The terms of spin 2 of g¹⁰ with contact repulsion: a test of Hund's first rule by pair counting

Ten spin-½ fermions occupy the 18 states of one l = 4 shell, without spin–orbit coupling. With n_λ the number of pairs of orbital angular momentum λ,
H = 100 n₀ + 26 n₂ + 16 n₄ + 14 n₆ + 20 n₈,
scaled and rounded from a contact repulsion. Bound E, the lowest of the 198 terms of spin 2, and compare it with the term that Hund's rules pick.

Bounds are rounded outwards (lower ones down, upper ones up), the certificate's collected terms down, and the distance to Hund's term up. Gaps and percentages come from the printed numbers.

Hund's term ⁹G occurs once and contains the determinant with m = 4, …, −4 up and m = 4 down. That has n₀ = 1/9, n₁ = 10/3, n₂ = 5/9, n₃ = 70/9, n₄ = 1, n₅ = 110/9, n₆ = 13/9, n₇ = 50/3 and n₈ = 17/9, so E(⁹G) ≈ 99.56. Likewise m = 4, 3, 2, 1, 0, −1, −2 up and m = 4, 3, 2 down is a ⁵V state with n₀ = 1/9, n₁ = 2, n₂ ≈ 0.692, n₃ ≈ 5.13, n₄ ≈ 1.84, n₅ ≈ 9.44, n₆ = 368/99, n₇ ≈ 16.43 and n₈ ≈ 5.64, so, from the unrounded numbers, E ≤ 223.4.

Minimizing ⟨H⟩ over mean n_λ ≥ 0, under conditions that every state obeys, bounds E from below. Of the 45 pairs, spin 2 makes Y = n₁ + n₃ + n₅ + n₇ = S(S + 1)/2 + 3·10·8/8 = 33 triplets. So E ≥ 168.0, at n₁ = 33 and n₆ = 12. The squares of the charge and spin multipoles of rank k ≤ 8 can't be negative: G_k = 10 + 2 Σ R_k n_λ ≥ 0 and G′_k = 30 + 2 (Σ_(λ odd) − 3 Σ_(λ even)) R_k n_λ ≥ 0, with the 6j symbol R_k = 9(−1)^λ{4 4 λ; 4 4 k}. The eight holes form pairs too. In a channel of w = 2λ + 1 (singlet) or 3(2λ + 1) (triplet) states, reordering the operators counts h_λ = n_λ + w(1 − 2·10/18) ≥ 0 of them, so n₀ ≥ 1/9, n₁ ≥ 1, n₂ ≥ 5/9, n₃ ≥ 7/3, n₄ ≥ 1, n₅ ≥ 11/3, n₆ ≥ 13/9, n₇ ≥ 5 and n₈ ≥ 17/9. With v particles unpaired (the seniority), the quasi-spin Casimir gives n₀ = (10 − v)(10 − v)/36. The levels divide into 12 with v = 4, 70 with v = 6 and 116 with v = 8, so n₀ ≤ 1.

Each step imposes the violated condition that raises the bound most. Only the closest runners-up are named, and bounds come from the unrounded minima.
1. Imposing n₈ ≥ 17/9 gives E ≥ 179.3, at n₁ = 33, n₆ = 91/9 and n₈ = 17/9. In its place, n₀ ≥ 1/9 would give 177.5, n₂ ≥ 5/9 would give 174.6 and n₄ ≥ 1 would give 170.0.
2. Imposing n₀ ≥ 1/9 gives E ≥ 188.8, at n₀ = 1/9, n₁ = 33, n₆ = 10 and n₈ = 17/9. In its place, n₂ ≥ 5/9 would give 186.0, n₄ ≥ 1 would give 181.3 and n₃ ≥ 7/3 would give no gain.
3. Imposing n₂ ≥ 5/9 gives E ≥ 195.5, at n₀ = 1/9, n₁ = 33, n₂ = 5/9, n₆ = 85/9 and n₈ = 17/9. In its place, n₄ ≥ 1 would give 190.8.
4. Imposing n₄ ≥ 1 gives E ≥ 197.5, at n₀ = 1/9, n₁ = 33, n₂ = 5/9, n₄ = 1, n₆ = 76/9 and n₈ = 17/9. In its place, n₃ ≥ 7/3 would give no gain.
5. Imposing n₃ ≥ 7/3 gains nothing, but moves the minimum to n₀ = 1/9, n₁ = 92/3, n₂ = 5/9, n₃ = 7/3, n₄ = 1, n₆ = 76/9 and n₈ = 17/9.
6. Imposing n₅ ≥ 11/3 gains nothing, but moves the minimum to n₀ = 1/9, n₁ = 27, n₂ = 5/9, n₃ = 7/3, n₄ = 1, n₅ = 11/3, n₆ = 76/9 and n₈ = 17/9.
7. Imposing n₇ ≥ 5 gains nothing, but moves the minimum to n₀ = 1/9, n₁ = 22, n₂ = 5/9, n₃ = 7/3, n₄ = 1, n₅ = 11/3, n₆ = 76/9, n₇ = 5 and n₈ = 17/9.
8. G₁ = 10 − (20 n₀ + 19 n₁ + 17 n₂ + 14 n₃ + 10 n₄ + 5 n₅ − n₆ − 8 n₇ − 16 n₈)/10 is −31.2 there. Imposing G₁ ≥ 0 gains nothing, but moves the minimum to n₀ = 1/9, n₂ = 5/9, n₃ = 7/3, n₄ = 1, n₅ = 989/39, n₆ = 76/9, n₇ = 69/13 and n₈ = 17/9.
9. Imposing n₁ ≥ 1 gains nothing, but moves the minimum to n₀ = 1/9, n₁ = 1, n₂ = 5/9, n₃ = 7/3, n₄ = 1, n₅ = 908/39, n₆ = 76/9, n₇ = 83/13 and n₈ = 17/9.
10. G₂ = 10 + (1540 n₀ + 1309 n₁ + 883 n₂ + 334 n₃ − 230 n₄ − 665 n₅ − 791 n₆ − 392 n₇ + 784 n₈)/770 is −16.8 there. Imposing G₂ ≥ 0 gains nothing, but moves the minimum to n₀ = 1/9, n₁ = 1, n₂ = 5/9, n₃ ≈ 13.25, n₄ = 1, n₅ = 130/27, n₆ = 76/9, n₇ = 460/33 and n₈ = 17/9.
11. G₄ = 10 + (2002 n₀ + 1001 n₁ − 299 n₂ − 949 n₃ − 467 n₄ + 581 n₅ + 721 n₆ − 784 n₇ + 196 n₈)/1001 is −3.64 there. Imposing G₄ ≥ 0 gains nothing, but moves the minimum to n₀ = 1/9, n₁ ≈ 1.99, n₂ = 5/9, n₃ ≈ 11.35, n₄ = 1, n₅ ≈ 5.96, n₆ = 76/9, n₇ ≈ 13.70 and n₈ = 17/9.
12. G₇ = 10 − (1430 n₀ − 572 n₁ − 364 n₂ + 728 n₃ − 560 n₄ + 260 n₅ − 76 n₆ + 13 n₇ − n₈)/715 is −0.64 there. Imposing G₇ ≥ 0 gains nothing, but moves the minimum to n₀ = 1/9, n₁ ≈ 2.27, n₂ = 5/9, n₃ ≈ 10.83, n₄ = 1, n₅ ≈ 6.27, n₆ = 76/9, n₇ ≈ 13.63 and n₈ = 17/9.
13. G′₄ = 30 − (6006 n₀ − 1001 n₁ − 897 n₂ + 949 n₃ − 1401 n₄ − 581 n₅ + 2163 n₆ + 784 n₇ + 588 n₈)/1001 is −3.16 there. Imposing G′₄ ≥ 0 gains nothing, but moves the minimum to n₀ = 1/9, n₁ ≈ 3.126, n₂ = 5/9, n₃ ≈ 9.186, n₄ = 1, n₅ ≈ 7.268, n₆ = 76/9, n₇ ≈ 13.419 and n₈ = 17/9.
14. G₃ = 10 − (770 n₀ + 539 n₁ + 167 n₂ − 191 n₃ − 365 n₄ − 245 n₅ + 119 n₆ + 392 n₇ − 196 n₈)/385 is −0.021 there. Imposing G₃ ≥ 0 gives E ≥ 197.5, at n₀ = 1/9, n₁ ≈ 3.12, n₂ = 5/9, n₃ ≈ 9.20, n₄ ≈ 1.01, n₅ ≈ 7.26, n₆ ≈ 8.44, n₇ ≈ 13.43 and n₈ = 17/9.
Now all 26 hold. For a certificate, subtract the conditions with rounded multipliers, collect terms, and give all 45 pairs the lowest coefficient:
H ≥ H − 0.385 h₈ − 87.32 h₀ − 10.36 h₂ − 1.146 G₁ − 1.287 G₂ − 0.3346 G′₄ − 0.9007 G₃ + 15.29 (Y − 33)
≥ −531.760 + 16.207 n₀ + 16.205 n₁ + 16.203 n₂ + 16.206 n₃ + 16.208 n₄ + 16.207 n₅ + 16.208 n₆ + 16.207 n₇ + 16.209 n₈
≥ −531.760 + 45·16.203 ≥ 197.3. The unrounded certificate, which isn't printed, proves the stronger 197.5.

The best S = 2 vector in 226 determinants, with n_λ ≈ 0.11, 3.39, 0.82, 7.13, 2.77, 9.06, 5.40, 13.42, 2.91, gives E ≤ 210.4. Its excess of 13.1 over 197.3 comes from the certificate's terms (multiplier times value in the unrounded state), led by 0.3346·12.0 for G′₄ (31%), 10.36·0.260 for h₂ (21%), 1.287·1.94 for G₂ (19%), 0.9007·2.75 for G₃ (19%) and 1.146·0.600 for G₁ (5%). The linear program (4 ms) leaves a gap of 12% of 110.9, that vector's distance to ⁹G. For O cubic in the fermion operators, O†O + OO† ≥ 0 has no three-body part. These T1 and T2 conditions (0.1 s) raise the bound to 204.8 (gap 5.0%).
So 105.2 ≤ E − E(⁹G) ≤ 110.9, with the lower bound from the run with T1 and T2, whose own certificate isn't printed. The terms of spin 2 obey Hund's first rule, as the sum rules already show.

Lower and upper bounds on the lowest term of each spin, measured from ⁹G:
S | how many | linear program | + T1, T2 | at most
4 | 1 | 0.0 | 0.0 | 0.0
3 | 27 | 55.9 | 58.5 | 62.5
2 | 198 | 97.9 | 105.2 | 110.9
1 | 502 | 128.5 | 136.7 | 143.8
0 | 342 | 143.8 | 153.0 | 159.8
The ground state has S = 4, and a change of spin costs at least 58.5.